Lattice gas on the body-centred tetragonal lattice, with a hard core, V₄, V₅ and V₆

The infinite body-centred tetragonal lattice consists of the integer points (x, y, z) with all three coordinates even or all odd, with metric R² = x² + y² + 3z². Each site has an occupation n = 0 or 1, and H = Σ V nᵢnⱼ, counting each pair once, with couplings labelled by symmetry class. No two particles may form a pair of class 1, 2 or 3.

class | R² | example | pairs per site
1 | 4 | (0,0,0) to (2,0,0) | 2
2 | 5 | (0,0,0) to (1,1,1) | 4
3 | 8 | (0,0,0) to (2,2,0) | 2
4 | 12 | (0,0,0) to (0,0,2) | 1
5 | 13 | (0,0,0) to (3,1,1) | 8
6 | 16 | (0,0,0) to (2,0,2), Δz = ±2 | 4

Bound the least energy per site E₀ at each density θ from 0 to close packing, for (V₄, V₅, V₆) = (5, −4, −5), (3, 1, 1), (5, 2, 3), (−6, 4, −5), (6, −2, 1) and (−4, 1, 2).

With spatial averages θ = ⟨n⟩ and P = ⟨nᵢnⱼ⟩, the energy per site is E = V₄P₄ + 8V₅P₅ + 4V₆P₆. An inequality that holds in every state of a small cluster can be averaged over all the cluster's symmetry images. That makes it a linear constraint on these moments in any configuration, periodic or not. Below, a, b, c, … are the values on a cluster's sites, in order, and brackets give the classes of their pairs. Coexisting domains of two structures attain the chord between their points (θ, E). Kanamori's method proves a chord to be E₀ by writing E minus the chord as a sum of nonnegative terms.

For (5, −4, −5), E = 5P₄ − 32P₅ − 20P₆. A search of periodic cells suggests these structures, with moments (θ, P₄, P₅, P₆):
I: the empty lattice; (0, 0, 0, 0); E = 0
II: particles only where 3x + 2y + 3z ≡ 0 mod 12 (6-site cell, space group C2/m); (1/6, 0, 1/24, 1/12); E = −3
III: particles only where 2x + y ≡ 0 mod 5 (5-site cell, space group I4/m); (1/5, 1/5, 1/10, 0); E = −11/5

On the tetrahedron a (0,0,0), b (2,0,0), c (0,2,0), d (0,0,2) [ab, ac, bc excluded; ad in class 4; bd, cd in 6], the integer N = a+b+c−d has ⟨N⟩ = 2θ and ⟨N²⟩ = 4θ − 2P₄ − 4P₆, so N(N−1) ≥ 0 gives L₁ = θ − P₄ − 2P₆ ≥ 0.
On the tetrahedron a (1,1,−1), b (0,0,0), c (0,2,0), d (3,1,1) [ab, ac, bc excluded; bd, cd in 5; ad in 6], N = a+b+c−d has ⟨N⟩ = 2θ and ⟨N²⟩ = 4θ − 4P₅ − 2P₆, so N(N−1) ≥ 0 gives L₂ = θ − 2P₅ − P₆ ≥ 0.
Chord I–II is exact, as E + 18θ = 2L₁ + 16L₂ + 7P₄ ≥ 0.
On the octahedron a (1,1,−1), b (0,0,0), c (2,0,0), d (0,2,0), e (2,2,0), f (1,1,1) [ab, ac, ad, ae, bc, bd, be, bf, cd, ce, cf, de, df, ef excluded; af in 4], N = a+b+c+d+e+f has ⟨N⟩ = 6θ and ⟨N²⟩ = 6θ + 2P₄, so (N−1)(N−2) ≥ 0 gives L₃ = 1 − 6θ + P₄ ≥ 0.
Chord II–III is exact, as E − (24θ − 7) = 2L₁ + 16L₂ + 7L₃ ≥ 0.
Also 1/5 − θ = (1/5)L₁ + (1/5)L₃ + (2/5)P₆, so III is close-packed.

So at chemical potential μ the ground state has θ = 1/6 for −18 < μ < 24. A linear program at fixed θ also bounds E₀, starting from the range that the one-site moment leaves each term alone (Fréchet's inequalities). The table gives its bound at the θ of II and III as larger clusters are admitted, and the worst gap there, relative to |E| = 3 of II.

θ | 1/6 | 1/5 | gap
each term alone (Fréchet) | −26/3 | −52/5 | 273%
plus L on ≤ 4 sites | −3 | −18/5 | 47%
plus L on ≤ 6 sites | −3 | −11/5 | 0

For (3, 1, 1), E = 3P₄ + 8P₅ + 4P₆. The candidates are:
I: θ = 0, E = 0
IV: particles only at (0,0,0), with periods (4,0,0), (0,4,0), (2,2,2) (8-site cell, space group I4/mmm); (1/8, 0, 0, 0); E = 0
II: θ = 1/6, E = 2/3
III: θ = 1/5, E = 7/5

Chord I–IV is exact, as E = 3P₄ + 8P₅ + 4P₆ ≥ 0.
On a (0,0,0), b (2,0,0), c (0,2,0), d (−1,−1,1), e (1,−1,1), f (−1,1,1), g (1,1,1), k (0,0,2) [ab, ac, ad, ae, af, ag, bc, be, bg, cf, cg, de, df, dg, dk, ef, eg, ek, fg, fk, gk excluded; ak in 4; bd, bf, cd, ce in 5; bk, ck in 6], N = a+b+c+d+e+f+g+k has ⟨N⟩ = 8θ and ⟨N²⟩ = 8θ + 2P₄ + 8P₅ + 4P₆, so (N−1)(N−2) ≥ 0 gives L₄ = 1 − 8θ + P₄ + 4P₅ + 2P₆ ≥ 0.
Chord IV–II is exact, as E − (16θ − 2) = 2L₄ + P₄ ≥ 0.
Chord II–III is exact, as E − (22θ − 3) = L₃ + 2L₄ ≥ 0.
So θ = 1/8 for 0 < μ < 16 and θ = 1/6 for 16 < μ < 22. At θ = 1/5 the linear program's bound, with Fréchet's inequalities always kept, drops from 7/5 to 3/5 without L₄. No other single L matters there.

For (5, 2, 3), E = 5P₄ + 16P₅ + 12P₆. The candidates are:
I: θ = 0, E = 0
IV: θ = 1/8, E = 0
III: θ = 1/5, E = 13/5

Chord I–IV is exact, as E = 5P₄ + 16P₅ + 12P₆ ≥ 0.
On a (1,1,−1), b (0,−2,0), c (−2,0,0), d (0,0,0), e (2,0,0), f (0,2,0), g (−1,−1,1), k (1,−1,1), l (−1,1,1), m (1,1,1), o (0,0,2), add these lines, whose means follow the arrows:
  −(d + e + f + g + k + l + m + o) → −8θ
  am + do → 2P₄
  eg + el + fg + fk − (ab + ac) → 2P₅
  ak + al + bo + co + eo + fo → 6P₆
Over 42 allowed states the least sum is −1, so L₅ = 1 − 8θ + 2P₄ + 2P₅ + 6P₆ ≥ 0.
Chord IV–III is exact, as E − ((104/3)θ − 13/3) = (11/3)L₄ + (2/3)L₅ + (2/3)P₆ ≥ 0.
So θ = 1/8 for 0 < μ < 104/3.

For (−6, 4, −5), E = −6P₄ + 32P₅ − 20P₆. The candidates are:
I: θ = 0, E = 0
V: particles only at (0,0,0), with periods (4,0,0), (2,0,2), (0,4,0) (8-site cell, space group Cmmm); (1/8, 0, 0, 1/16); E = −5/4
II: θ = 1/6, E = −1/3
III: θ = 1/5, E = 2

Chord I–V is exact, as E + 10θ = 10L₁ + 4P₄ + 32P₅ ≥ 0.
On a (0,0,0), b (2,0,0), c (0,2,0), d (2,2,0), e (−1,−1,1), f (1,−1,1), g (−1,1,1), k (1,1,1), l (0,0,2), m (2,0,2), o (0,2,2), p (2,2,2), add:
  −(b + c + m + o) − 2(a + e + f + g + k + l) → −16θ
  2al → 2P₄
  2(be + bg + ce + cf + em + eo + fo + gm) → 16P₅
  am + ao + bl + cl − (bp + cp + dm + do) → 0, in class 6
Over 60 allowed states the least sum is −2, so L₆ = 1 − 8θ + P₄ + 8P₅ ≥ 0.
Chord V–II is exact, as E − (22θ − 4) = 10L₁ + 4L₆ ≥ 0.
Chord II–III is exact, as E − (70θ − 12) = 18L₁ + 4L₃ + 8L₄ ≥ 0.
So θ = 1/8 for −10 < μ < 22 and θ = 1/6 for 22 < μ < 70. At θ = 1/5 the linear program's bound drops from 2 to −8/5 without L₁. No other single L matters there.

For (6, −2, 1), E = 6P₄ − 16P₅ + 4P₆. The candidates are:
I: θ = 0, E = 0
VI: particles only where x − 4y + z ≡ 0 mod 12 (6-site cell, space group P-1); (1/6, 0, 1/16, 1/24); E = −5/6
III: θ = 1/5, E = −2/5

On a (0,0,0), b (2,0,0), c (0,2,0), d (2,2,0), e (1,−1,1), f (−1,1,1), g (3,1,1), k (1,3,1), l (0,0,2), m (2,0,2), o (0,2,2), p (2,2,2), add:
  e + f + g + k → 4θ
  al + bm + co + dp → 4P₄
  −(ag + ak + bf + bk + ce + cg + de + df + eo + ep + fm + fp + gl + go + kl + km) → −16P₅
  am + ao + bl + bp + cl + cp + dm + do → 8P₆
Over 63 allowed states the least sum is 0, so L₇ = θ + P₄ − 4P₅ + 2P₆ ≥ 0.
Chord I–VI is exact, as E + 5θ = 2L₂ + 3L₇ + 3P₄ ≥ 0.
Chord VI–III is exact, as E − (13θ − 3) = 2L₂ + 3L₃ + 3L₇ ≥ 0.
So θ = 1/6 for −5 < μ < 13. At θ = 1/6 the linear program's bound drops from −5/6 to −1 without L₂ and −14/15 without L₇. No other single L matters there.

For (−4, 1, 2), E = −4P₄ + 8P₅ + 8P₆. The candidates are:
I: θ = 0, E = 0
VII: particles only at (0,0,0), with periods (0,0,2), (4,0,0), (0,4,0) (8-site cell, space group P4/mmm); (1/8, 1/8, 0, 0); E = −1/2
VIII: particles only where 3x − y ≡ 0 mod 12 (6-site cell, space group C2/m); (1/6, 1/6, 1/24, 0); E = −1/3
III: θ = 1/5, E = 0

Chord I–VII is exact, as E + 4θ = 4L₁ + 8P₅ + 16P₆ ≥ 0.
On a (0,0,0), b (2,0,0), c (0,2,0), d (2,2,0), e (−1,−1,1), f (1,−1,1), g (3,−1,1), k (−1,1,1), l (1,1,1), m (3,1,1), o (0,0,2), p (2,0,2), r (0,2,2), s (2,2,2), add:
  −(a + b + c + d + o + p + r + s) − 2(f + k + l + m) → −16θ
  am + bk + ce + cf + cm + df + dg + dk + er + fr + fs + gs + kp + ks + mo + mr → 16P₅
  2km − 2eg → 0, in a further class 6′, with R² = 16
Over 103 allowed states the least sum is −2, so L₈ = 1 − 8θ + 8P₅ ≥ 0.
Chord VII–VIII is exact, as E − (4θ − 1) = 4L₁ + L₈ + 16P₆ ≥ 0.
Chord VIII–III is exact, as E − (10θ − 2) = 6L₁ + 2L₄ + 16P₆ ≥ 0.
So θ = 1/8 for −4 < μ < 4 and θ = 1/6 for 4 < μ < 10.

The searches whose results were kept took 0.2 s, with candidate clusters and inequalities already listed.